Raising a lower bound one operator at a time: 5 electrons in 5 orbitals of H₃C···CH₃···CH₂CH=CH₂ with C1 1.93 Å from C5 and 1.93 Å from C9

The reacting complex H₃C···CH₃···CH₂CH=CH₂, with C1 1.93 Å from C5 and 1.93 Å from C9, in a straight line. Bond lengths in Å: C5–H7 1.08. We keep 5 electrons in 5 localized ROHF/6-31G orbitals of the doublet, and freeze the other 36. Filled in the mean field: 1 = σ(C5–H7), 2 = σ(C5–C1–C9). Half filled: 3 = sp(C5) + sp(C9). Empty: 4 = σ*(C5–C1–C9), 5 = σ*(C5–H7).

Let a_p and b_p remove an up and a down electron from orbital p, and E_pq = a_p†a_q + b_p†b_q. Then H = Σ h_pq E_pq + ½ Σ (pq|rs) (E_pq E_rs − δ_qr E_ps) is defined by these rounded integrals, with h_pq = h_qp and (pq|rs) = (qp|rs) = (rs|pq). Any others are set to zero. That can drop small repulsion integrals, apart from their mean field, which we add to h. With that and the rounding, this H is only a model of the active space. Energies are in millihartree.
h11 = −2178, h22 = −1744, h33 = −1364, h44 = −1221, h55 = −1286, h12 = −70, h13 = −43, h14 = −39, h15 = −150, h23 = −230, h24 = −11, h25 = −21, h34 = −235, h35 = −29, h45 = −7
(11|11) = 685, (11|22) = 291, (11|33) = 273, (11|44) = 291, (11|55) = 633, (22|22) = 421, (22|33) = 349, (22|44) = 438, (22|55) = 290, (33|33) = 351, (33|44) = 355, (33|55) = 273, (44|44) = 493, (44|55) = 292, (55|55) = 634
(12|12) = 12, (13|13) = 16, (14|14) = 11, (15|15) = 155, (23|23) = 118, (24|24) = 106, (25|25) = 10, (34|34) = 99, (35|35) = 13, (45|45) = 10
(11|14) = 12, (11|23) = 118, (11|24) = 46, (11|25) = 16, (11|34) = 111, (11|35) = 20, (22|12) = 15, (22|13) = 20, (22|14) = 14, (22|15) = 51, (22|23) = 21, (22|24) = −45, (22|34) = 18, (33|13) = 14, (33|15) = 48, (33|23) = −13, (33|24) = 28, (33|34) = −13, (44|12) = 12, (44|13) = 18, (44|14) = 13, (44|15) = 55, (44|23) = 12, (44|24) = −76, (44|34) = 12, (55|13) = −11, (55|15) = −12, (55|23) = 119, (55|24) = 48, (55|25) = 10, (55|34) = 113, (55|35) = 13
(12|13) = 13, (12|14) = 11, (12|15) = 11, (12|23) = 10, (13|14) = 12, (13|15) = 13, (15|23) = 36, (15|24) = 21, (15|34) = 36, (15|35) = −14, (23|24) = 10, (23|34) = 104, (25|35) = 11, (35|45) = 11

E₀ is the lowest energy of this finite-basis H for N↑ = 3 up and N↓ = 2 down electrons. Write u_p = a_p†a_p and d_p = b_p†b_p for the occupations. ⟨H⟩ is linear in the moments, the expectation values of normal-ordered products, which make up the reduced density matrices (RDMs). As H is real, we can take the state to be real, so that a product and its adjoint have the same moment. Minimizing ⟨H⟩ over all values of the moments that meet a chosen set of necessary conditions is a semidefinite program, and gives a lower bound (the variational 2-RDM method, or bootstrap).

The N-representability conditions that we impose are:
- Sum rules: ⟨(N↑ − 3)X⟩ = ⟨(N↓ − 2)X⟩ = 0, where X is 1, a_p†a_q or b_p†b_q.
- Box bounds: a product of occupations has a moment between 0 and 1, and any other moment is within ±0.5.
- ⟨A†A⟩ ≥ 0 for each single operator A that is a product of one or two creators or annihilators.
- The square O†O has ⟨O†O⟩ ≥ 0 for every real combination O of the operators in a chosen basis, so that their moment matrix ⟨A†B⟩ is positive semidefinite. It has a block for each way of changing N↑ and N↓: a†a (with b†b and 1), a†b, b†a, aa, ba, bb, a†a†, a†b†, b†b†, a, b, a† and b†. Complete blocks give the P (pair), Q (hole pair) and G (particle–hole) conditions.

This H is small enough to diagonalize, so we do that first. To make a trial state, we take the main kets of the exact lowest state, and optimize and round their amplitudes. This trial state, which we don't normalize, gives an upper bound. In its kets, pq creates the singlet pair a_p†b_q† + a_q†b_p†, pp creates a_p†b_p†, and a lone p creates a_p†.
ψ = 200|11 22 3⟩ − 22|11 44 3⟩ + 18|11 34 2⟩ − 17|22 55 3⟩ − 14|11 23 4⟩ + 6|11 33 2⟩ − 3|15 22 4⟩ + 3|15 33 2⟩ + 2|11 22 4⟩ + 2|11 33 4⟩ − 2|15 24 3⟩ + 2|22 33 5⟩ − 2|22 55 1⟩ − 2|34 55 2⟩ + 2|44 55 3⟩ + |11 55 2⟩ − |11 55 3⟩ − |12 44 3⟩ + |22 33 4⟩ − |22 34 1⟩ − |22 44 3⟩ + |23 55 4⟩
Its energy is U ≈ −5906.171, and its correlation energy, counted from its first ket, is 54. The orbitals hold 1.98, 1.94, 1.00, 0.06 and 0.02 electrons. By the gap we mean U minus the lower bound, and by a gain or loss a rise or fall of the lower bound. We also solve with complete blocks beforehand, and use that bound and E₀ to judge our progress and decide when to stop.

We start from 110 operators, and add 36 by a quick search that, after each solve, takes the candidate with the highest estimated gain per operator. That gives this basis:
Complete blocks: a†b, b†a, ba, a†b†, b†b†
Block a†a: a1†a5, a2†a1, a3†a4, a3†a5, a4†a1, a4†a2, a4†a3, a4†a5, a5†a1, d1, b1†b5, b2†b3, b2†b4, b3†b2, b5†b1
Block aa: a2a1, a4a1, a5a3
Block bb: all but b3b2
Block a†a†: all but a2†a5†
The bound is then −5916.00.

At each step we look for single operators or small groups that would rule out the current minimizer, and shortlist them, mainly by cheap estimates that use ψ. We try each candidate by solving again, and keep the one that raises the bound most per operator. Those that we show or work through are picked afterwards: the winner, and a sample that favours large gains and violations. Choices are made before rounding, and ties or very near ties are broken arbitrarily. Gains, losses and computed bounds follow from the rounded gaps, so a very small gain or loss shows as zero. Moments, matrix entries, weights and other diagnostics are each rounded from unrounded values, so they can disagree in the last digits, or show as zero when small. Numbers are computed in floating point unless they are called proved. Proved bounds are rounded outwards, and the windows between them come from the printed numbers, as do percentages. By the minimizer we mean the optimal moments, taken near their analytic centre if they aren't unique.

The dual solution is a certificate: it writes ⟨H⟩ as the bound plus nonnegative terms, such as weighted squares. A term's slack is its value in ψ, so the slacks add up to the gap and show where the bound, or ψ, falls short. In a tight certificate, an operator's square can therefore have a large weight only if the operator nearly annihilates ψ. A certificate's split into squares isn't unique, so squares that we quote in different places can come from different splits. If a square averages to −v at the minimizer, forcing it up to zero should raise the bound by about kv²/2, where k is its stiffness. A new operator often gains more than that, since it allows other squares too. One extra solve gives the stiffness of every square: 1/k = gᵀ(∇²Φ)⁻¹g, where g is the gradient of that average with respect to the independent moments, and Φ = −μ Σ log det is the interior-point solver's barrier, summed over the blocks and scalar inequalities, at the central path's point with μ = gap/200.

Step 1. The gap is 9.83. We try 25 candidates, and show 8.
The off-diagonal moments that lower the minimizer's energy most, relative to ψ, are ⟨a1†b1†b5a5⟩ = −0.109 (−0.085 in ψ; coefficient 310 in ⟨H⟩, counting every term with this moment), ⟨u4a1†a5⟩ = −0.06 (0.00 in ψ; coefficient 110 in ⟨H⟩), ⟨a3†b2†b3a4⟩ = −0.174 (−0.152 in ψ; coefficient 208 in ⟨H⟩) and ⟨a2†b2†b4a4⟩ = −0.118 (−0.104 in ψ; coefficient 212 in ⟨H⟩).
add | lowest eigenvector of the enlarged matrix | eigenvalue −v | eigenvector's square in ψ | k | kv²/2 | gain
u1 | 0.7 b2†b4 + 0.5 d1 − 0.4 u1 + 0.2 a3†a4 + … | −0.0059 | 0.0013 | 29000 | 0.50 | 1.02
u2 | 0.7 a1†a5 − 0.5 u2 + 0.5 d1 + 0.1 b1†b5 + … | −0.029 | 0.0061 | 250 | 0.11 | 0.50
a2†a5 | 0.7 a2†a5 + 0.7 a2†a1 + 0.06 a3†a4 − 0.04 a3†a5 + … | −0.039 | 0.0056 | 130 | 0.10 | 0.13
u3 | 0.6 b2†b4 + 0.6 a1†a5 + 0.4 b1†b5 − 0.2 u3 + … | −0.0026 | 0.0048 | 18000 | 0.06 | 0.30
d3 | 0.9 b2†b4 − 0.4 d3 + 0.2 b1†b5 + 0.1 a4†a2 + … | −0.0077 | 0.0038 | 32000 | 0.95 | 1.68
a5a4 | 0.8 a5a4 − 0.6 a4a1 − 0.06 a5a3 + … | −0.032 | 0.013 | 160 | 0.08 | 0.08
b3b2 | 0.7 b3b2 + 0.6 b4b3 + 0.4 b5b4 − 0.1 b3b1 + … | −0.017 | 0.0002 | 42 | 0.01 | 2.09
a2†a5† | 0.7 a1†a2† + 0.7 a2†a5† − 0.2 a3†a5† − 0.07 a1†a3† + … | −0.042 | 0.0056 | 140 | 0.12 | 0.35
We keep b3b2, which takes a pair from σ(C5–C1–C9) and sp(C5) + sp(C9). The new certificate has b3b2 in the square of b3b2 + 0.6 b4b3 + 0.08 b4b2 − 0.03 b3b1 + …, with weight 149.

Step 2. The gap is 7.74. We try 26 candidates, and show 8.
Terms with most slack, taking at most one from each block: the square of b1†b5 + 0.99 a1†a5 + 0.72 b2†b4 + 0.41 a3†a4 + … with weight 218 has 1.2; the square of a2†b5 − 0.82 a1†b2 − 0.67 a5†b4 + 0.65 a1†b3 + … with weight 50 has 0.7.
The minimizer has ⟨a1†b1†b5a5⟩ = −0.099 (−0.085 in ψ; coefficient 310 in ⟨H⟩) and ⟨a1†b4†b3a5⟩ = −0.0020 (0.0012 in ψ; coefficient 72 in ⟨H⟩). For A = a1†a5, B = b3†b4, C = b5†b1 and D = b3†b2,
⟨A†A⟩ = ⟨u5⟩ − ⟨u1u5⟩ = 0.01150
⟨A†B⟩ = ⟨a1†b4†b3a5⟩ = −0.00200, ⟨B†B⟩ = ⟨d4⟩ − ⟨d3d4⟩ = 0.0224
⟨A†C⟩ = ⟨a1†b1†b5a5⟩ = −0.0989, ⟨B†C⟩ = −⟨b1†b3†b5b4⟩ = −0.0102, ⟨C†C⟩ = ⟨d1⟩ − ⟨d1d5⟩ = 0.986
⟨A†D⟩ = ⟨a1†b2†b3a5⟩ = −0.0210, ⟨B†D⟩ = ⟨b2†b4⟩ − ⟨d3b2†b4⟩ = −0.093, ⟨C†D⟩ = −⟨b1†b3†b5b2⟩ = 0.007, ⟨D†D⟩ = ⟨d2⟩ − ⟨d2d3⟩ = 0.94
So O = A + 0.4B + 0.1C + 0.06D has ⟨O†O⟩ = −0.00077, against 0.0024 in ψ.
Adding b3†b4 would give the enlarged matrix the lowest eigenvalue −0.0030, whose eigenvector's square has stiffness 44000, which suggests a gain of 0.20. It gains 0.50.
Other candidates:
add | eigenvector | −v | in ψ | k | kv²/2 | gain
a2†a5 | 0.7 a2†a5 + 0.7 a2†a1 − 0.05 a3†a5 + 0.05 a3†a4 + … | −0.034 | 0.0054 | 140 | 0.08 | 0.10
a3†a1 | 0.6 a3†a5 − 0.5 a2†a1 + 0.5 a4†a5 + 0.2 a3†a1 + … | −0.0020 | 0.0065 | 12000 | 0.02 | 0.05
b1†b2 | 0.6 a3†a5 − 0.6 a2†a1 + 0.3 a4†a5 + 0.2 b1†b2 + … | −0.00023 | 0.0051 | 110000 | <0.01 | 0.01
b4†b2 | 0.7 a1†a5 + 0.7 b1†b5 + 0.1 b2†b4 + 0.05 b4†b2 + … | −0.0022 | 0.0019 | 110000 | 0.27 | 0.76
b4†b3 | 0.7 b1†b5 + 0.6 a1†a5 + 0.3 b4†b3 − 0.09 b2†b3 + … | −0.0046 | 0.0037 | 25000 | 0.26 | 0.62
a5a4 | 0.8 a5a4 − 0.6 a4a1 − 0.04 a5a3 + 0.03 a2a1 | −0.026 | 0.013 | 170 | 0.06 | 0.05
a2†a5† | 0.7 a1†a2† + 0.7 a2†a5† − 0.2 a3†a5† − 0.08 a1†a3† + … | −0.037 | 0.0054 | 150 | 0.10 | 0.28
We keep b4†b2, which moves an electron from σ(C5–C1–C9) to σ*(C5–C1–C9).

Step 3. The gap is 6.98. We try 26 candidates, and show 7.
Slack in each block or other part of the certificate, leaving out any that rounds to zero: a†a 1.4, a†b 1.7, ba 0.8, bb 1.2, a†a† 0.8, a†b† 1.1.
Off the diagonal, the energy is lowered most by ⟨u4a1†a5⟩ = −0.05 (0.00 in ψ; coefficient 110 in ⟨H⟩), ⟨a3†b2†b3a4⟩ = −0.174 (−0.152 in ψ; coefficient 208 in ⟨H⟩) and ⟨a1†b1†b5a5⟩ = −0.098 (−0.085 in ψ; coefficient 310 in ⟨H⟩).
The minimizer has ⟨u2a1†a5⟩ = 0.039 (0.00 in ψ; coefficient 102 in ⟨H⟩), ⟨u1⟩ = 0.988, ⟨u2⟩ = 0.981, ⟨u5⟩ = 0.014, ⟨u1u2⟩ = 0.975, ⟨u2u5⟩ = 0.007 and ⟨a1†a5⟩ = −0.004. For O = a1†a2† + 0.9 a2†a5†,
⟨O†O⟩ = [1 − ⟨u1⟩ − ⟨u2⟩ + ⟨u1u2⟩] + 0.81[1 − ⟨u2⟩ − ⟨u5⟩ + ⟨u2u5⟩] + 1.8[⟨a1†a5⟩ − ⟨u2a1†a5⟩] = 0.006 + 0.010 − 0.077 = −0.061, against 0.012 in ψ.
Adding a2†a5† would give eigenvalue −0.037 and stiffness 150, so we expect 0.10. It gains 0.26.
Other candidates:
add | eigenvector | −v | in ψ | k | kv²/2 | gain
a1†a4, a5†a4 | 0.8 a1†a4 − 0.6 a5†a4 − 0.04 a3†a4 + … | −0.027 | 0.013 | 170 | 0.06 | 0.10
a2†a5 | 0.7 a2†a5 + 0.7 a2†a1 + 0.06 a3†a4 − 0.05 a3†a5 + … | −0.034 | 0.0054 | 140 | 0.08 | 0.10
u5 | 0.6 a3†a4 + 0.5 b2†b3 + 0.5 b2†b4 + 0.3 u5 + … | −0.0020 | 0.0018 | 37000 | 0.07 | 0.23
d2 | 0.6 b2†b4 + 0.5 b2†b3 + 0.4 a1†a5 + 0.2 d2 + … | −0.0012 | 0.0016 | 43000 | 0.03 | 0.14
b4†b3 | 0.7 b1†b5 + 0.6 a1†a5 + 0.4 b4†b3 − 0.08 b2†b3 + … | −0.0078 | 0.0045 | 21000 | 0.64 | 1.00
a5a4 | 0.8 a5a4 − 0.6 a4a1 − 0.05 a5a3 + 0.03 a2a1 | −0.026 | 0.012 | 160 | 0.05 | 0.05
We keep b4†b3, which moves an electron from sp(C5) + sp(C9) to σ*(C5–C1–C9).

Step 4. The gap is 5.98. We try 25 candidates, and show 10.
(a) The minimizer has ⟨u2a1†a5⟩ = 0.039 (0.00 in ψ; coefficient 102 in ⟨H⟩), ⟨u1⟩ = 0.989, ⟨u5⟩ = 0.013, ⟨u1u2⟩ = 0.975, ⟨u2u5⟩ = 0.007 and ⟨a1†a5⟩ = −0.003. For O = a2†a5 + 0.9 a2†a1,
⟨O†O⟩ = [⟨u5⟩ − ⟨u2u5⟩] + 0.81[⟨u1⟩ − ⟨u1u2⟩] + 1.8[⟨a1†a5⟩ − ⟨u2a1†a5⟩] = 0.006 + 0.011 − 0.076 = −0.059, against 0.012 in ψ.
Adding a2†a5 would give eigenvalue −0.034 and stiffness 140, so we expect 0.08. It gains 0.10.
(b) The minimizer has ⟨u4a1†a5⟩ = −0.049 (0.00 in ψ; coefficient 110 in ⟨H⟩), ⟨u1u4⟩ = 0.04 and ⟨u4u5⟩ = 0.009. For O = a5a4 − 0.7 a4a1,
⟨O†O⟩ = ⟨u4u5⟩ + 0.49⟨u1u4⟩ + 1.4⟨u4a1†a5⟩ = 0.009 + 0.020 − 0.069 = −0.040, against 0.020 in ψ.
Adding a5a4 would give eigenvalue −0.027 and stiffness 160, so we expect 0.06. It gains 0.06. The new minimizer satisfies this square mainly by moving ⟨u4a1†a5⟩ from −0.049 to −0.020.
(c) The minimizer has ⟨a1†a3†a5a2⟩ = 0.004 (−0.001 in ψ; coefficient −72 in ⟨H⟩). For A = a3†a5, B = a2†a1, C = a3†a1 and D = a4†a1,
⟨A†A⟩ = ⟨u5⟩ − ⟨u3u5⟩ = 0.00456
⟨A†B⟩ = ⟨a1†a3†a5a2⟩ = 0.00398, ⟨B†B⟩ = ⟨u1⟩ − ⟨u1u2⟩ = 0.0142
⟨A†C⟩ = ⟨a1†a5⟩ − ⟨u3a1†a5⟩ = −0.0066, ⟨B†C⟩ = −⟨u1a2†a3⟩ = 0.0024, ⟨C†C⟩ = ⟨u1⟩ − ⟨u1u3⟩ = 0.030
⟨A†D⟩ = ⟨a1†a3†a5a4⟩ = 0.0213, ⟨B†D⟩ = −⟨u1a2†a4⟩ = −0.0692, ⟨C†D⟩ = −⟨u1a3†a4⟩ = −0.017, ⟨D†D⟩ = ⟨u1⟩ − ⟨u1u4⟩ = 0.95
So O = A − 0.6B + 0.2C − 0.06D has ⟨O†O⟩ = −0.00083, against 0.0045 in ψ.
Adding a3†a1 would give eigenvalue −0.0018 and stiffness 13000, so we expect 0.02. It gains 0.05.
Gains from other candidates: u2, u4 and d2 → 0.33; a2†a3 → 1.04; a3†a2 → 0.69; u3 → 0.08; d2 → 0.12; b3†b4 → 0.70; a2†a5† → 0.27.
We keep a2†a3, which moves an electron from sp(C5) + sp(C9) to σ(C5–C1–C9). To see why a2†a3 and a4†a3 go together, note that a2†a3|11 23 4⟩ = a4†a3|11 22 3⟩. These kets have amplitudes −14 and 200 in ψ, so they cancel in a2†a3 + 0.07 a4†a3. Its square averages to 0.011 in ψ, against 0.016 for a2†a3 alone. The new certificate has a2†a3 in the square of a2†a3 + 0.92 a3†a4 + 0.76 b2†b4 + 0.19 a4†a3 + …, with weight 117, and its cross terms with a2†a3 supply −45 of the coefficient −152 of ⟨u3a2†a4⟩ in ⟨H⟩.

Step 5. The gap is 4.94. We try 26 candidates, and show 10.
The minimizer has ⟨u2a1†a5⟩ = 0.057 (0.00 in ψ; coefficient 102 in ⟨H⟩), ⟨u1⟩ = 0.989, ⟨u2⟩ = 0.982, ⟨u5⟩ = 0.01, ⟨u1u2⟩ = 0.975, ⟨u2u5⟩ = 0.01 and ⟨a1†a5⟩ = −0.003. For O = a1†a2† + 0.9 a2†a5†,
⟨O†O⟩ = [1 − ⟨u1⟩ − ⟨u2⟩ + ⟨u1u2⟩] + 0.81[1 − ⟨u2⟩ − ⟨u5⟩ + ⟨u2u5⟩] + 1.8[⟨a1†a5⟩ − ⟨u2a1†a5⟩] = 0.004 + 0.015 − 0.108 = −0.089, against 0.012 in ψ.
Adding a2†a5† would give eigenvalue −0.054 and stiffness 140, so we expect 0.20. It gains 0.22.
Other candidates:
add | eigenvector | −v | in ψ | k | kv²/2 | gain
u2, u4, d2 | 0.7 a1†a5 + 0.5 u4 − 0.4 u2 + 0.3 d2 + … | −0.074 | 0.0080 | 80 | 0.22 | 0.34
a2†a4 | 0.7 a2†a4 + 0.5 b1†b5 + 0.4 a1†a5 + 0.1 a3†a5 + … | −0.0073 | 0.00085 | 8300 | 0.22 | 0.57
a2†a5 | 0.7 a2†a5 + 0.7 a2†a1 − 0.1 a2†a3 − 0.04 a4†a5 + … | −0.053 | 0.0053 | 140 | 0.20 | 0.20
a3†a2 | 0.7 a1†a5 + 0.6 b1†b5 + 0.4 a3†a2 − 0.1 a3†a5 + … | −0.0052 | 0.0038 | 19000 | 0.26 | 0.51
u4 | 0.8 a1†a5 + 0.6 u4 + 0.1 b1†b5 − 0.1 a3†a5 + … | −0.045 | 0.014 | 150 | 0.15 | 0.27
u5 | 0.6 b2†b3 + 0.5 a3†a4 + 0.4 a2†a3 + 0.3 u5 + … | −0.00072 | 0.0025 | 71000 | 0.02 | 0.07
b1†b4 | 0.7 b1†b4 − 0.4 a4†a5 + 0.3 a3†a4 + 0.3 b1†b5 + … | −0.0011 | 0.0031 | 15000 | 0.01 | 0.03
b3†b4 | 0.7 b1†b5 + 0.5 b3†b4 + 0.5 a1†a5 + 0.09 a3†a4 + … | −0.0067 | 0.0030 | 23000 | 0.52 | 0.59
a5a4 | 0.8 a5a4 − 0.6 a4a1 − 0.06 a5a3 + 0.03 a2a1 | −0.041 | 0.013 | 160 | 0.13 | 0.12
We keep b3†b4, which moves an electron from σ*(C5–C1–C9) to sp(C5) + sp(C9). Since b3†b4 takes an electron from the nearly empty σ*(C5–C1–C9), it nearly annihilates ψ, and its square averages to only 0.020 there.

Step 6. The gap is 4.35. We try 26 candidates, and show 9.
Slack by part: a†a 1.45, a†b 0.73, b†a 0.06, ba 0.50, bb 0.27, a†a† 0.47, a†b† 0.87.
Terms with most slack: the square of a1†a5 + 0.96 b1†b5 + 0.32 a2†a3 + 0.3 a3†a4 + … with weight 315 has 0.7; the square of a2†b5 − 0.44 a3†b1 − 0.41 a4†b5 + 0.37 a1†b4 + … with weight 46 has 0.34.
(a) The minimizer has ⟨a2†b1†b5a3⟩ = −0.009 (0.000 in ψ; coefficient 72 in ⟨H⟩). For A = b1†b5, B = a3†a2, C = b3†b4 and D = a5†a1,
⟨A†A⟩ = ⟨d5⟩ − ⟨d1d5⟩ = 0.0109
⟨A†B⟩ = ⟨a2†b1†b5a3⟩ = −0.0095, ⟨B†B⟩ = ⟨u2⟩ − ⟨u2u3⟩ = 0.0295
⟨A†C⟩ = −⟨b1†b4†b5b3⟩ = 0.0010, ⟨B†C⟩ = ⟨a2†b3†b4a3⟩ = −0.0180, ⟨C†C⟩ = ⟨d4⟩ − ⟨d3d4⟩ = 0.020
⟨A†D⟩ = ⟨a1†b1†b5a5⟩ = −0.092, ⟨B†D⟩ = −⟨a1†a3†a5a2⟩ = 0.002, ⟨C†D⟩ = ⟨a1†b3†b4a5⟩ = 0.001, ⟨D†D⟩ = ⟨u1⟩ − ⟨u1u5⟩ = 0.99
So O = A + 0.5B + 0.4C + 0.1D has ⟨O†O⟩ = −0.0026, against 0.0048 in ψ.
Adding a3†a2 would give eigenvalue −0.0085 and stiffness 15000, so we expect 0.54. It gains 0.67.
(b) The minimizer has ⟨u4a1†a5⟩ = −0.062 (0.00 in ψ; coefficient 110 in ⟨H⟩), ⟨u4⟩ = 0.05, ⟨u5⟩ = 0.012 and ⟨u1u5⟩ = 0.001. For O = a1†a5 + 0.8 u4,
⟨O†O⟩ = [⟨u5⟩ − ⟨u1u5⟩] + 0.64⟨u4⟩ + 1.6⟨u4a1†a5⟩ = 0.011 + 0.032 − 0.099 = −0.056, against 0.033 in ψ.
Adding u4 would give eigenvalue −0.046 and stiffness 150, so we expect 0.16. It gains 0.26.
(c) The minimizer has ⟨u2a1†a5⟩ = 0.058 (0.00 in ψ; coefficient 102 in ⟨H⟩), ⟨u1⟩ = 0.989, ⟨u2⟩ = 0.983, ⟨u1u2⟩ = 0.976, ⟨u2u5⟩ = 0.01 and ⟨a1†a5⟩ = −0.003. For O = a1†a2† + 0.9 a2†a5†,
⟨O†O⟩ = [1 − ⟨u1⟩ − ⟨u2⟩ + ⟨u1u2⟩] + 0.81[1 − ⟨u2⟩ − ⟨u5⟩ + ⟨u2u5⟩] + 1.8[⟨a1†a5⟩ − ⟨u2a1†a5⟩] = 0.004 + 0.012 − 0.110 = −0.094, against 0.012 in ψ.
Adding a2†a5† would give eigenvalue −0.055 and stiffness 150, so we expect 0.23. It gains 0.22.
Gains from other candidates: a2†a4 → 0.55; a2†a5 → 0.20; u5 → 0.07; d2 → 0.07; d4 → 0.12; a5a4 → 0.13.
We keep a3†a2, which moves an electron from σ(C5–C1–C9) to sp(C5) + sp(C9).

Step 7. The gap is 3.68. We try 25 candidates, and show 9.
(a) The minimizer has ⟨u4a1†a5⟩ = −0.070 (0.00 in ψ; coefficient 110 in ⟨H⟩), ⟨u1u4⟩ = 0.04 and ⟨u4u5⟩ = 0.00. For O = a5a4 − 0.7 a4a1,
⟨O†O⟩ = ⟨u4u5⟩ + 0.49⟨u1u4⟩ + 1.4⟨u4a1†a5⟩ = 0.000 + 0.020 − 0.098 = −0.078, against 0.020 in ψ.
Adding a5a4 would give eigenvalue −0.052 and stiffness 140, so we expect 0.19. It gains 0.17.
(b) The minimizer has ⟨u2a1†a5⟩ = 0.064 (0.00 in ψ; coefficient 102 in ⟨H⟩), ⟨u1⟩ = 0.99, ⟨u5⟩ = 0.01, ⟨u1u2⟩ = 0.97, ⟨u2u5⟩ = 0.01 and ⟨a1†a5⟩ = −0.003. For O = a2†a5 + 0.9 a2†a1,
⟨O†O⟩ = [⟨u5⟩ − ⟨u2u5⟩] + 0.81[⟨u1⟩ − ⟨u1u2⟩] + 1.8[⟨a1†a5⟩ − ⟨u2a1†a5⟩] = 0.000 + 0.016 − 0.121 = −0.105, against 0.012 in ψ.
Adding a2†a5 would give eigenvalue −0.061 and stiffness 120, so we expect 0.22. It gains 0.22.
(c) The minimizer has ⟨a2†b5†b1a4⟩ = −0.006 (0.002 in ψ; coefficient 42 in ⟨H⟩). For A = b1†b5, B = a2†a4, C = a5†a1 and D = b4†b2,
⟨A†A⟩ = ⟨d5⟩ − ⟨d1d5⟩ = 0.0108
⟨A†B⟩ = ⟨a2†b5†b1a4⟩ = −0.0056, ⟨B†B⟩ = ⟨u4⟩ − ⟨u2u4⟩ = 0.0169
⟨A†C⟩ = ⟨a1†b1†b5a5⟩ = −0.091, ⟨B†C⟩ = −⟨a1†a2†a5a4⟩ = −0.018, ⟨C†C⟩ = ⟨u1⟩ − ⟨u1u5⟩ = 0.99
⟨A†D⟩ = −⟨b1†b2†b5b4⟩ = −0.013, ⟨B†D⟩ = ⟨a2†b2†b4a4⟩ = −0.108, ⟨C†D⟩ = ⟨a1†b4†b2a5⟩ = 0.00, ⟨D†D⟩ = ⟨d2⟩ − ⟨d2d4⟩ = 0.95
So O = A + 0.9B + 0.1C + 0.1D has ⟨O†O⟩ = −0.010, against 0.0050 in ψ.
Adding a2†a4 would give eigenvalue −0.011 and stiffness 7100, so we expect 0.43. It gains 0.66.
Gains from other candidates: u1 → 0.03; u2, u4 and d2 → 0.44; u4 → 0.31; b1†b3 → 0.22; d2 → 0.09; a2†a5† → 0.26.
We keep a2†a4, which moves an electron from σ*(C5–C1–C9) to σ(C5–C1–C9). Note that a2†a4|11 44 3⟩ = b4†b2|11 22 3⟩. These kets have amplitudes −22 and 200 in ψ, so they cancel in a2†a4 + 0.11 b4†b2. Its square averages to 0.0050 in ψ, against 0.016 for a2†a4 alone. The new certificate has a2†a4 in the square of a2†a4 + 0.93 a3†a4 + 0.81 b2†b4 + 0.62 b2†b3 + …, with weight 109, and its cross terms with a2†a4 supply 177 of the coefficient 212 of ⟨a2†b4†b2a4⟩ in ⟨H⟩.

Step 8. The gap is 3.02. We try 24 candidates, and show 6.
Terms with most slack: the square of b1†b5 + 0.98 a1†a5 + 0.19 a3†a4 + 0.16 b2†b3 + … with weight 406 has 0.5; the square of a1†a4† + 0.72 a3†a4† − 0.46 a1†a2† + 0.38 a1†a5† + … with weight 35 has 0.44; the square of a1†b1† − 0.21 a1†b5† − 0.13 a5†b1† + 0.09 a5†b5† + … with weight 388 has 0.25.
(a) The minimizer has ⟨u4a1†a5⟩ = −0.091 (0.00 in ψ; coefficient 110 in ⟨H⟩), ⟨u4⟩ = 0.04, ⟨u5⟩ = 0.01 and ⟨u1u5⟩ = 0.00. For O = a1†a5 + 0.8 u4,
⟨O†O⟩ = [⟨u5⟩ − ⟨u1u5⟩] + 0.64⟨u4⟩ + 1.6⟨u4a1†a5⟩ = 0.010 + 0.026 − 0.146 = −0.110, against 0.033 in ψ.
Adding u4 would give eigenvalue −0.079 and stiffness 270, so we expect 0.84. It gains 0.59.
(b) The minimizer has ⟨u2a1†a5⟩ = 0.08 (0.00 in ψ; coefficient 102 in ⟨H⟩). For A = a1†a2† and B = a2†a5†,
⟨A†A⟩ = 1 − ⟨u1⟩ − ⟨u2⟩ + ⟨u1u2⟩ = 0.00
⟨A†B⟩ = ⟨a1†a5⟩ − ⟨u2a1†a5⟩ = −0.09, ⟨B†B⟩ = 1 − ⟨u2⟩ − ⟨u5⟩ + ⟨u2u5⟩ = 0.02
So O = A + 0.9B has ⟨O†O⟩ = −0.15, against 0.012 in ψ.
Adding a2†a5† would give eigenvalue −0.083 and stiffness 230, so we expect 0.79. It gains 0.52.
Gains from other candidates: u2 → 0.51; a2†a5 → 0.45; d4 → 0.06; a5a4 → 0.42.
We keep u4, which counts the up electrons in σ*(C5–C1–C9).

Step 9. The gap is 2.425. We try 30 candidates, and show 10.
(a) The minimizer has ⟨d3b1†b2⟩ = 0.0039 (0.0006 in ψ; coefficient 0 in ⟨H⟩) and ⟨d1d3⟩ = 0.0273 (0.0253 in ψ). For A = b1†b3, B = b2†b3, C = a4†a3 and D = a5†a1,
⟨A†A⟩ = ⟨d3⟩ − ⟨d1d3⟩ = 0.0017
⟨A†B⟩ = −⟨d3b1†b2⟩ = −0.0039, ⟨B†B⟩ = ⟨d3⟩ − ⟨d2d3⟩ = 0.0284
⟨A†C⟩ = ⟨a3†b1†b3a4⟩ = 0.000, ⟨B†C⟩ = ⟨a3†b2†b3a4⟩ = −0.155, ⟨C†C⟩ = ⟨u3⟩ − ⟨u3u4⟩ = 0.96
⟨A†D⟩ = ⟨a1†b1†b3a5⟩ = −0.024, ⟨B†D⟩ = ⟨a1†b2†b3a5⟩ = −0.025, ⟨C†D⟩ = −⟨a1†a4†a5a3⟩ = 0.01, ⟨D†D⟩ = ⟨u1⟩ − ⟨u1u5⟩ = 0.99
So O = A + 0.8B + 0.13C + 0.04D has ⟨O†O⟩ = −0.0042, against 0.0018 in ψ.
Adding b1†b3 would give eigenvalue −0.0048 and stiffness 13000, so we expect 0.15. It gains 0.224.
(b) The minimizer has ⟨u2a1†a5⟩ = −0.007 (0.001 in ψ; coefficient 102 in ⟨H⟩) and ⟨u1a2†a4⟩ = 0.0787 (0.0756 in ψ; coefficient 70 in ⟨H⟩). For A = a1†a2†, B = a1†a4† and C = a2†a5†,
⟨A†A⟩ = 1 − ⟨u1⟩ − ⟨u2⟩ + ⟨u1u2⟩ = 0.0027
⟨A†B⟩ = −⟨a2†a4⟩ + ⟨u1a2†a4⟩ = 0.0031, ⟨B†B⟩ = 1 − ⟨u1⟩ − ⟨u4⟩ + ⟨u1u4⟩ = 0.005
⟨A†C⟩ = ⟨a1†a5⟩ − ⟨u2a1†a5⟩ = 0.0076, ⟨B†C⟩ = ⟨a1†a4†a5a2⟩ = −0.004, ⟨C†C⟩ = 1 − ⟨u2⟩ − ⟨u5⟩ + ⟨u2u5⟩ = 0.014
So O = A − 0.6B − 0.6C has ⟨O†O⟩ = −0.0062, against 0.0086 in ψ.
Adding a2†a5† would give eigenvalue −0.0060 and stiffness 2600, so we expect 0.047. It gains 0.106.
Gains from other candidates: the constant → 0.030; a1†a3 → 0.027; a2†a5 → 0.044; b1†b2 → 0.046; b3†b1 → 0.151; d3 → 0.024; d5 → 0.092; a5a1, a5a2 and a5a4 → 0.005.
We keep b1†b3, which moves an electron from sp(C5) + sp(C9) to σ(C5–H7). Since b1†b3 puts an electron into the nearly full σ(C5–H7), it nearly annihilates ψ, and its square averages to only 0.0006 there. The new certificate has b1†b3 in the square of b1†b5 + 0.83 a1†a5 + 0.46 b1†b3 + 0.45 b2†b3 + …, with weight 74.

Step 10. The gap is 2.201. We try 31 candidates, and show 6.
Terms with most slack: the square of b1†b5 + 0.96 a1†a5 + 0.17 a3†a4 + 0.15 b2†b3 + … with weight 432 has 0.41; the square of b5a5 − 0.27 b5a1 − 0.16 b1a5 + 0.1 b3a5 + … with weight 315 has 0.18; the square of a1†b1† − 0.21 a1†b5† + 0.18 a4†b2† − 0.14 a3†b2† + … with weight 334 has 0.18.
Off the diagonal, the energy is lowered most by ⟨a1†b1†b5a5⟩ = −0.088 (−0.085 in ψ; coefficient 310 in ⟨H⟩), ⟨u2a1†a5⟩ = −0.008 (0.001 in ψ; coefficient 102 in ⟨H⟩) and ⟨a3†a4⟩ = 0.0157 (0.0139 in ψ; coefficient −470 in ⟨H⟩).
add | eigenvector | −v | in ψ | k | kv²/2 | gain
a2†a5 | 0.7 a2†a5 − 0.6 a2†a1 − 0.4 a4†a5 + 0.1 a3†a5 + … | −0.0063 | 0.0039 | 2300 | 0.046 | 0.053
a3†a1 | 0.7 a3†a5 + 0.4 b2†b4 + 0.3 a1†a5 + 0.2 a3†a1 + … | −0.00048 | 0.0015 | 27000 | 0.003 | 0.016
u5 | 0.6 a2†a4 + 0.5 b2†b4 + 0.4 u5 + 0.3 b2†b3 + … | −0.0023 | 0.0016 | 32000 | 0.085 | 0.141
b5†b4 | 0.6 b1†b3 + 0.4 a2†a3 + 0.3 b2†b3 + 0.2 b5†b4 + … | −0.00032 | 0.00085 | 93000 | 0.005 | 0.015
a5a1, a5a2, a5a4 | 0.9 a5a1 − 0.4 a5a3 − 0.3 a5a4 − 0.2 a5a2 + … | −0.00021 | 0.0011 | 81000 | 0.002 | 0.006
a2†a5† | 0.7 a1†a2† − 0.6 a2†a5† − 0.4 a1†a4† − 0.2 a1†a5† + … | −0.0066 | 0.0037 | 2400 | 0.052 | 0.114
We keep u5, which counts the up electrons in σ*(C5–H7).

Step 11. The gap is 2.060. We try 29 candidates, and show 7.
add | eigenvector | −v | in ψ | k | kv²/2 | gain
u1 | 0.6 b2†b4 + 0.5 u1 − 0.4 d1 + 0.2 b3†b4 + … | −0.0026 | 0.00070 | 15000 | 0.051 | 0.082
a1†a4 | 0.7 a2†a4 + 0.4 a1†a4 − 0.4 a3†a4 − 0.3 b1†b5 + … | −0.00061 | 0.00044 | 47000 | 0.009 | 0.026
u2 | 0.6 a1†a5 + 0.4 u2 − 0.4 d1 + 0.3 b2†b4 + … | −0.0038 | 0.0014 | 4800 | 0.035 | 0.045
a5†a3 | 0.9 b1†b5 − 0.3 a2†a4 − 0.3 b2†b3 − 0.023 a5†a3 + … | −0.00047 | 0.00086 | 160000 | 0.018 | 0.119
d3 | 0.8 b1†b5 − 0.4 d3 + 0.3 u4 + 0.3 a1†a5 + … | −0.0041 | 0.0019 | 3100 | 0.026 | 0.056
d5 | 0.6 b2†b4 + 0.5 d5 − 0.4 u5 + 0.2 a3†a4 + … | −0.0027 | 0.00055 | 19000 | 0.069 | 0.095
a2†a5† | 0.8 a1†a2† − 0.5 a2†a5† − 0.3 a1†a4† − 0.2 a1†a5† + … | −0.0038 | 0.0029 | 2100 | 0.015 | 0.048
We keep a5†a3, which moves an electron from sp(C5) + sp(C9) to σ*(C5–H7).

Step 12. The gap is 1.941. We try 29 candidates, and show 7.
Slack by part: a†a 0.53, a†b 0.23, b†a 0.03, ba 0.40, bb 0.20, a†a† 0.11, a†b† 0.44.
add | eigenvector | −v | in ψ | k | kv²/2 | gain
1 | 0.5 b2†b4 − 0.4 d1 − 0.4 u5 + 0.5 + … | −0.0019 | 0.00043 | 19000 | 0.034 | 0.073
u1, d4, d5 | 0.5 b2†b4 + 0.4 d5 − 0.4 d4 − 0.3 b1†b5 + … | −0.0047 | 0.0013 | 8900 | 0.10 | 0.157
a1†a3 | 0.7 b1†b5 + 0.4 b1†b3 + 0.3 a2†a4 + 0.2 a1†a3 + … | −0.00025 | 0.0010 | 100000 | 0.003 | 0.021
b3†b1 | 0.8 a1†a5 − 0.4 a2†a4 − 0.3 a3†a4 + 0.023 b3†b1 + … | −0.00052 | 0.00061 | 190000 | 0.026 | 0.096
d3 | 0.8 b1†b5 − 0.4 d3 + 0.3 u4 + 0.3 a1†a5 + … | −0.0042 | 0.0019 | 3100 | 0.027 | 0.053
d4 | 0.8 b1†b5 + 0.4 d4 + 0.3 a1†a5 + 0.2 b1†b3 + … | −0.0027 | 0.0019 | 14000 | 0.051 | 0.056
a2†a5† | 0.8 a1†a2† − 0.5 a2†a5† − 0.3 a1†a4† − 0.2 a1†a5† + … | −0.0041 | 0.0027 | 2100 | 0.018 | 0.046
We keep b3†b1, which moves an electron from σ(C5–H7) to sp(C5) + sp(C9).

Step 13. The gap is 1.845. We try 29 candidates, and show 6.
add | eigenvector | −v | in ψ | k | kv²/2 | gain
u1 | 0.6 b2†b4 + 0.5 u1 − 0.4 d1 + 0.2 b3†b4 + … | −0.0022 | 0.00058 | 18000 | 0.044 | 0.067
b1†b2 | 0.6 a1†a5 + 0.4 b1†b2 − 0.4 b1†b3 + 0.3 a3†a5 + … | −0.00055 | 0.0016 | 24000 | 0.004 | 0.012
d3 | 0.7 b1†b5 − 0.5 d3 + 0.3 a1†a5 + 0.3 u4 + … | −0.0045 | 0.0019 | 2900 | 0.029 | 0.051
b5†b2 | 0.6 b2†b3 + 0.6 b1†b3 − 0.4 a3†a5 − 0.017 b5†b2 + … | −0.00024 | 0.00037 | 34000 | 0.001 | 0.008
d5 | 0.5 b2†b4 + 0.5 d5 − 0.4 u5 + 0.3 a3†a4 + … | −0.0025 | 0.00052 | 20000 | 0.063 | 0.077
a2†a5† | 0.8 a1†a2† − 0.5 a2†a5† − 0.3 a1†a4† − 0.2 a1†a5† + … | −0.0039 | 0.0027 | 2200 | 0.017 | 0.051
We keep d5, which counts the down electrons in σ*(C5–H7).

Step 14. The gap is 1.768. We try 27 candidates, and show 10.
add | eigenvector | −v | in ψ | k | kv²/2 | gain
1 | 0.5 a2†a4 + 0.4 d1 + 0.4 a3†a4 − 0.5 + … | −0.0012 | 0.00026 | 85000 | 0.061 | 0.173
u2 | 0.7 a1†a5 + 0.4 u2 − 0.4 d1 − 0.3 a2†a4 + … | −0.0032 | 0.0012 | 4600 | 0.024 | 0.093
u2, u3, d3 | 0.6 a1†a5 − 0.5 d3 + 0.5 b1†b5 − 0.3 u3 + … | −0.010 | 0.0006 | 1600 | 0.080 | 0.440
a3†a1 | 0.6 a3†a5 + 0.5 a1†a5 − 0.4 b1†b5 + 0.2 a3†a1 + … | −0.00037 | 0.0016 | 31000 | 0.002 | 0.005
u3 | 0.7 a1†a5 + 0.3 d1 − 0.3 u3 − 0.3 u4 + … | −0.0026 | 0.0011 | 7000 | 0.024 | 0.207
b1†b2 | 0.7 a1†a5 − 0.4 b1†b5 + 0.4 b1†b2 + 0.3 a3†a5 + … | −0.00036 | 0.0013 | 37000 | 0.002 | 0.006
d2 | 0.5 b1†b5 + 0.4 d2 − 0.4 d1 + 0.4 u4 + … | −0.0035 | 0.00064 | 5000 | 0.031 | 0.178
d3 | 0.7 b1†b5 − 0.5 d3 + 0.3 a1†a5 + 0.3 u4 + … | −0.0056 | 0.0020 | 3700 | 0.058 | 0.070
d4 | 0.7 b1†b5 + 0.5 a1†a5 + 0.4 d4 − 0.2 d5 + … | −0.0025 | 0.0017 | 9800 | 0.031 | 0.050
a2†a5† | 0.7 a1†a2† − 0.5 a2†a5† − 0.3 a1†a4† − 0.3 a1†a5† + … | −0.0032 | 0.0028 | 2300 | 0.012 | 0.049
We keep u3, which counts the up electrons in sp(C5) + sp(C9).

In tables, O combines the new operators, and perhaps some already in the basis, so that its square has a negative average at the minimizer.

Steps 15 and 16, showing only what we keep:
step | gap | add | O | ⟨O†O⟩ | in ψ | gain
15 | 1.561 | u2 | (no short one found with round coefficients and a sizeable violation) | – | – | 0.159
16 | 1.402 | d3 | b1†b5 − 0.5 d3 + 0.3 u4 + 0.1 a5†a1 | −0.0044 | 0.0028 | 0.074

With 16 operators added, the bound is −5907.499 and the gap is 1.328. We stop here, because little is left to gain in this way.

To judge what completing one block would gain, we can add up kv²/2 over the negative eigenvectors that it would have at the last minimizer:
block | lowest eigenvalue | Σ kv²/2 | gain
a†a | −0.0053 | 0.23 | 0.350
aa | −0.0000025 | <0.001 | 0.000
a†a† | −0.00029 | 0.005 | 0.022
Completing every block, which gives all of P, Q and G, would leave a gap of 0.974. Adding the T1 and T2 conditions as well, ⟨O†O + OO†⟩ ≥ 0 for every cubic O, would leave 0.261.

To see which of the first 15 choices still matter, we take each out of the final basis in turn:
operators | gain when added | loss if removed now
b3b2 | 2.09 | 0.051
b4†b2 | 0.76 | 1.373
b4†b3 | 1.00 | 1.081
a2†a3 | 1.04 | 0.735
b3†b4 | 0.59 | 0.737
a3†a2 | 0.67 | 0.982
a2†a4 | 0.66 | 1.059
u4 | 0.59 | 0.187
b1†b3 | 0.224 | 0.152
u5 | 0.141 | 0.124
a5†a3 | 0.119 | 0.110
b3†b1 | 0.096 | 0.112
d5 | 0.077 | 0.322
u3 | 0.207 | 0.224
u2 | 0.159 | 0.114

A cheaper search takes the candidate with the highest score per operator at each step, without trying the others. Let −v be the lowest eigenvalue that the candidate's block would have at the minimizer, and s the average in ψ of that eigenvector's square. From the same start, each score picks up to 13 operators, and stops sooner if it finds no candidate that fits. These are its picks, and the gap after each:
By the violation v: a2†a5† → 9.48; b3b2 → 7.46; a3†a2 → 6.63; a2†a4 and b4†b2 → 4.97; a2†a3 and b4†b3 → 3.23; b3†b4 → 2.501; u4 → 2.319; b1†b3 → 2.087; u1 → 2.020; d4 → 1.945; d3 → 1.887.
By the relative violation v/(v + s): b3b2 → 7.74; a2†a5† → 7.46; b1†b3 → 7.32; a3†a2 → 6.49; b3†b4 → 5.64; u1 → 5.58; a2†a3 → 5.18; b4†b3 → 4.35; a2†a5 → 4.31; a2†a4 → 3.86; b4†b2 → 2.188; d4 → 2.111; u4 → 1.934.
By their product v²/(v + s): a2†a5† → 9.48; b3b2 → 7.46; a3†a2 and b3†b4 → 5.80; a2†a4 and b4†b2 → 4.10; a2†a3 and b4†b3 → 2.501; b1†b3 → 2.281; u4 and d3 → 2.055; d4 → 1.966; u1 → 1.887.
The search above left 1.768 after 13 operators.

The sum-of-squares certificate for the conditions that we chose, rounded to rational numbers and verified in exact arithmetic, proves E₀ ≥ −5907.500. These are some of its main squares:
weight | operator | slack
473 | b1†b5 + 0.98 a1†a5 − 0.15 d1 + 0.09 a5†a1 + … | 0.21
425 | a1†b1† + 0.09 a5†b5† − 0.05 a1†b5† + 0.05 a5†b1† + … | 0.13
267 | a2†b2† + 0.38 a3†b3† − 0.34 a3†b2† − 0.33 a2†b3† + … | 0.03
228 | b2†b4 + 0.59 d5 + 0.55 a2†a4 + 0.54 d1 + … | 0.09
120 | a3†a4 + 0.83 b2†b3 + 0.42 a2†a4 + 0.34 d1 + … | 0.07
98 | b4a3 + 0.7 b3a4 − 0.66 b4a2 − 0.55 b2a4 + … | 0.03
Note that b1†b5|22 55 3⟩ = a5†a1|11 22 3⟩. These kets have amplitudes −17 and 200 in ψ, so they cancel in b1†b5 + 0.085 a5†a1. Its square averages to 0.00073 in ψ, against 0.0079 for b1†b5 alone.

With the trial state, we have proved −5907.500 ≤ E₀ ≤ −5906.171, a window of 1.329, or 2.5% of ψ's correlation energy. Our earlier diagonalization gave E₀ ≈ −5906.426, so the lower bound is off by 1.074 and the upper by 0.255.